Gap at charge neutrality of a Dirac cone in a square superlattice with plane group p4gm

In the infinite plane, H = σ·p + U + mσz with p = −i∇ and

U = C₁ − 0.5 C₂ − 0.8 C₃
m = 0.1
C₁ = cos x cos y
C₂ = cos 2x + cos 2y
C₃ = sin 2x sin y − sin x sin 2y

The coordinates are the phases of the reciprocal basis vectors b₁ and b₂, the second anticlockwise of the first, and energies are in units of ħ|b₁| times the cone's velocity. Reciprocal vectors G = (h, j) have integer entries, and |G|² = h² + j². Number the bands in order as …, −1, 1, …, continuing from the bare cones. Bound Δ = min E₁(k) − max E₋₁(k).

Bounds, including those on ‖W‖ and |k| below, are rounded outwards (lower ones down, upper ones up). Percentages and bounds on Δ come from the printed numbers.

Subdivision bounds the two entries of W = U + mσz: −1.91 ≤ 0.1 + C₁ − 0.5 C₂ − 0.8 C₃ ≤ 1.72 and −2.11 ≤ −0.1 + C₁ − 0.5 C₂ − 0.8 C₃ ≤ 1.52. So ‖W‖ ≤ 2.11.

H has no lowest level, so a truncated matrix A gives no bound by itself. In the window |E| < 0.67, and for |k| ≤ 0.708, an omitted wave keeps a margin d = |G| − 0.708 − 2.11 − 0.67. If every d is positive, the omitted block of H − E has an inverse between ±1/d, even while W is being switched on. So by the Schur complement, with N states kept, bands −1 and 1 lie between levels N/2 and N/2 + 1 of A − R and the same levels of A + R, where R = Σ W|p⟩⟨p|W/d over the omitted states. A bound counts only if it falls inside the window. Where a coarse search puts the edges:

states | least d | E₋₁ at Γ, in A | certified | E₁ at Γ, in A | certified
18 | (√4 − 0.708) − 2.78 ≈ −1.488 | −0.07662 | no bound | 0.07954 | no bound
42 | (√8 − 0.708) − 2.78 ≈ −0.660 | −0.11118 | no bound | 0.00112 | no bound
90 | (√16 − 0.708) − 2.78 ≈ 0.512 | −0.11761 | [−0.163, −0.079] | −0.02113 | [−0.078, 0.022]
162 | (√26 − 0.708) − 2.78 ≈ 1.611 | −0.11958 | [−0.1213, −0.1179] | −0.02596 | [−0.0281, −0.0240]
274 | (√45 − 0.708) − 2.78 ≈ 3.220 | −0.11974 | [−0.11979, −0.11968] | −0.02640 | [−0.02647, −0.02633]

In A, E₋₁ is too high with 18, 42, 90 or 162 states, and E₁ is too high with 18, 42, 90 or 162 states. The lattice's symmetries, with the spin turned to match and time reversed for each reflection, leave 1/8 of the zone, a triangle with corners Γ = (0, 0), X = (1/2, 0) and M = (1/2, 1/2).

k | bare cones | E₋₁ | E₁
Γ | 0, 0 | [−0.1198, −0.1196] | [−0.0265, −0.0263]
X | −0.500, 0.500 | [−0.4129, −0.4127] | [0.2643, 0.2647]
M | −0.707, 0.707 | [−0.5802, −0.5799] | [0.3961, 0.3967]

A is affine in k. On a triangle, the top Ritz value of A + R in the centre's states up to band −1 is convex, and so greatest at a corner. Six triangles give E₋₁ ≤ −0.1054:

corners | top Ritz value there
Γ, (1/8, 0), (1/16, 1/16) | −0.1054, −0.1635, −0.1447
(1/16, 1/16), (1/8, 0), (1/8, 1/8) | −0.1477, −0.1601, −0.1999
(1/8, 0), (1/4, 0), (1/8, 1/8) | −0.1680, −0.2447, −0.1874
(1/8, 1/8), (1/4, 0), (1/4, 1/4) | −0.2001, −0.2249, −0.3154
(1/4, 0), X, (1/4, 1/4) | −0.2439, −0.3937, −0.2868
(1/4, 1/4), X, M | −0.3154, −0.3486, −0.5379

For E₁, add to A − R a large multiple of the projector on the centre's states up to band −1. By its rank, the least eigenvalue is still at most the level that bounds E₁. That is concave, and so least at a corner. Six triangles give E₁ ≥ −0.0407:

corners | least eigenvalue there
Γ, (1/8, 0), (1/16, 1/16) | −0.0407, 0.0174, −0.0014
(1/16, 1/16), (1/8, 0), (1/8, 1/8) | 0.0016, 0.0140, 0.0538
(1/8, 0), (1/4, 0), (1/8, 1/8) | 0.0219, 0.0987, 0.0413
(1/8, 1/8), (1/4, 0), (1/4, 1/4) | 0.0541, 0.0789, 0.1686
(1/4, 0), X, (1/4, 1/4) | 0.0980, 0.2479, 0.1406
(1/4, 1/4), X, M | 0.1693, 0.2032, 0.3630

Conversely, E₋₁ ≥ −0.11979 at Γ and E₁ ≤ −0.02633 there too, so Δ ≤ 0.09346. The slack is the distance to that, as a share of its size. Now bisect the worst cell repeatedly, each half keeping its parent's bound if that is better.

triangles | max E₋₁ ≤ | min E₁ ≥ | Δ ≥ | slack | time
6 + 6 | −0.1054 | −0.0407 | 0.0647 | 31% | 1.4 s
24 + 24 | −0.11968 | −0.02647 | 0.09321 | 0.27% | 6.3 s

So 0.09321 ≤ Δ ≤ 0.09346. Discarding the cells whose bounds rule them out puts the maximum within 0.0079 of Γ and the minimum within 0.012 of Γ, up to symmetry.